The one-electron bond of charges 0.8 and 0.56, over all distances

In atomic units and in the continuum, h = −∇²/2 − 0.8/r₁ − 0.56/r₂ has the ground-state energy ε when its centres are fixed R apart. Bound E, the least value of ε + 0.448/R.

Final and intermediate bounds are rounded outwards (lower ones down, upper ones up), with their coefficients and those of P rounded in the safe direction. The gap comes from the printed bounds.

1. Local energies at a few distances. Put ξ = (r₁ + r₂)/R, η = (r₂ − r₁)/R, x = (1 − η)/2 and ψ = (ξ + c)^σ·e^(βη − pξ)P(x), with σ = 1.36R/(2p) − 1. Then hψ/ψ + 2p²/R² = (GP/P − f)/(2r₁r₂), where y = 1/(ξ + c),
f = σ[2pc + σ + 1 − 2(p(c² − 1) + cσ)y + (σ − 1)(c² − 1)y²] and GP = x(1 − x)(4(p² − β²)P + 4βP′ − P″) + (1 − 2x)((2β − 0.24R)P − P′).
By Barta's inequality, P > 0 and GP ≥ P·max f prove that h is at least −2p²/R². P comes from the power series, and a polynomial is nonnegative on [0, 1] if its coefficients' running sums are.
R = 1.1, p = 0.674: σ = 1.496/1.348 − 1 ≈ 0.10979, and c = 0.94 gives f ≤ 0.2610 − 0.0054y + 0.0114y² ≤ 0.2613 for 0 < y ≤ 1/1.94. With β = 0.2, P = 1 − 0.126x + 0.262x² + 0.025x³ has GP − 0.2613P = 0.0007 + 0.0000918x + 0.002544296x² + 0.509359852x³ − 0.459533648x⁴ − 0.0414276x⁵ ≥ 0. So R²ε ≥ −0.908552.
R = 1.6, p = 0.923: σ = 2.176/1.846 − 1 ≈ 0.17876, and c = 0.92 gives f ≤ 0.5144 − 0.0081y + 0.0226y² ≤ 0.5164 for 0 < y ≤ 1/1.92. With β = 0.2, P = 1 − 0.5004x + 0.5162x² − 0.088x³ + 0.0772x⁴ has GP − 0.5164P = 0.00019616x + 0.0002732336x² + 0.0008248856x³ + 0.0041551128x⁴ + 0.2870122832x⁵ − 0.2507236752x⁶ ≥ 0. So R²ε ≥ −1.703858.
R = 2.3, p = 1.26: σ = 3.128/2.52 − 1 ≈ 0.24127, and c = 0.9 gives f ≤ 0.847 + 0.011y + 0.035y² ≤ 0.863 for 0 < y ≤ 1/1.9. With β = 0.5, P = 1 − 0.42x + 0.73x² + 0.07x³ + 0.23x⁴ has GP − 0.863P = 0.005 + 0.0287x − 0.014198x² + 0.12983x³ + 2.330566x⁴ − 1.190016x⁵ − 1.230592x⁶ ≥ 0. So R²ε ≥ −3.1752.
R = 3.3, p = 1.67: σ = 4.488/3.34 − 1 ≈ 0.34371, and c = 0.9 gives f ≤ 1.496 + 0.006y + 0.043y² ≤ 1.512 for 0 < y ≤ 1/1.9. With β = 0.7, P = 1 − 0.91x + 1.11x² − 0.23x³ + 0.4x⁴ + 0.08x⁵ + 0.12x⁶ has GP − 1.512P = 0.006 − 0.00576x + 0.033524x² + 0.125272x³ + 0.007976x⁴ − 0.045492x⁵ + 2.787648x⁶ − 1.794096x⁷ − 1.103472x⁸ ≥ 0. So R²ε ≥ −5.5778.
R = 4.8, p = 2.28: σ = 6.528/4.56 − 1 ≈ 0.43158, and c = 0.9 gives f ≤ 2.390 + 0.039y + 0.047y² ≤ 2.424 for 0 < y ≤ 1/1.9. With β = 1.5, P = 1 − 0.58x + 0.94x² + 0.37x³ + 0.88x⁴ + 0.94x⁵ + 1.04x⁶ + 1.01x⁷ has GP − 2.424P = 0.004 + 0.03168x + 0.038352x² − 0.021088x³ − 0.036752x⁴ + 0.060816x⁵ + 0.064336x⁶ + 58.29376x⁷ − 46.506768x⁸ − 11.911536x⁹ ≥ 0. So R²ε ≥ −10.3968.
R = 7.2, p = 3.47: σ = 9.792/6.94 − 1 ≈ 0.41095, and c = 0.9 gives f ≤ 3.147 + 0.238y + 0.046y² ≤ 3.286 for 0 < y ≤ 1/1.9. With β = 2.1, P = 1 − 0.9x + 4.2x² + 5.1x³ + 15x⁴ + 27x⁵ + 45x⁶ + 66x⁷ has GP − 3.286P = 0.086 + 0.1522x + 0.45596x² + 9.91416x³ − 9.47316x⁴ + 26.04564x⁵ − 13.8348x⁶ + 5582.0208x⁷ − 3566.1084x⁸ − 2014.5576x⁹ ≥ 0. So R²ε ≥ −24.0818.

2. Between them. R²ε is concave, since in units of R the operator R²h is linear in R. So it lies above its chords, and for U = ε + 0.448/R:
R ≤ 0.87: the united atom gives R²ε ≥ −0.9248R², and U ≥ −0.4099.
0.87 to 1.1: R²ε ≥ 0.0890 − 0.9069R, so U ≥ 0.0890/R² − 0.4589/R ≥ −0.4099, with the minimum at R = 0.87.
1.1 to 1.6: R²ε ≥ 0.8412 − 1.5907R, so U ≥ 0.8412/R² − 1.1427/R ≥ −0.3881, with the minimum at R ≈ 1.47.
1.6 to 2.3: R²ε ≥ 1.6593 − 2.1020R, so U ≥ 1.6593/R² − 1.654/R ≥ −0.4122, with the minimum at R ≈ 2.01.
2.3 to 3.3: R²ε ≥ 2.3507 − 2.4026R, so U ≥ 2.3507/R² − 1.9546/R ≥ −0.4064, with the minimum at R ≈ 2.41.
3.3 to 4.8: R²ε ≥ 5.0241 − 3.2127R, so U ≥ 5.0241/R² − 2.7647/R ≥ −0.3804, with the minimum at R ≈ 3.63.
4.8 to 7.2: R²ε ≥ 16.9732 − 5.7021R, so U ≥ 16.9732/R² − 5.2541/R ≥ −0.4067, with the minimum at R ≈ 6.46.
R ≥ 7.2: ε rises with R (Lieb and Simon), so U ≥ −24.0818/7.2² ≥ −0.4646.
The least of these gives E ≥ −0.4646.

3. A trial state at R = 2. Take e^(−1.03ξ)Y with Y = 1 + 0.3η + 0.25η². The volume element is (ξ² − η²)dξ dη. So for charges Z₁ and Z₂ and a decay rate w in ξ, ⟨h⟩ = 2⟨w²(ξ² − 1) + (1 − η²)Y′²/Y² − R(Z₁ + Z₂)ξ − R(Z₁ − Z₂)η⟩/(R²⟨ξ² − η²⟩), with separate averages over ξ and η. The weight e^(−2.06ξ) on ξ > 1 gives ⟨ξ⟩ = 153/103 and ⟨ξ²⟩ = 25909/10609. Also
Y² = 1 + 0.6η + 0.59η² + 0.15η³ + 0.0625η⁴ and (1 − η²)Y′² = 0.09 + 0.3η + 0.16η² − 0.3η³ − 0.25η⁴.
The weight Y² has mean 1451/1200 on |η| < 1, and gives ⟨η⟩ = 276/1451, ⟨η²⟩ = 19331/50785 and ⟨(1 − η²)Y′²/Y²⟩ = 112/1451. So
⟨h⟩ ≈ 2(1.03²·1.4422 + 0.077188 − 2.72·1.4854 − 0.48·0.19021)/(2²(2.4422 − 0.38064)), and ⟨h⟩ ≤ −0.6122. Hence E ≤ −0.6122 + 0.448/2 = −0.3882.

Result: −0.4646 ≤ E ≤ −0.3882. The gap is 112% of the trial state's bond energy, 0.0682. Numerical separation gives −0.3885 (uncertified), 0.0761 above the lower bound and 0.0003 below the upper. Against the separated limit −0.32, the bond is worth between 0.0682 and 0.1446. The weakest stretch starts at R = 7.2.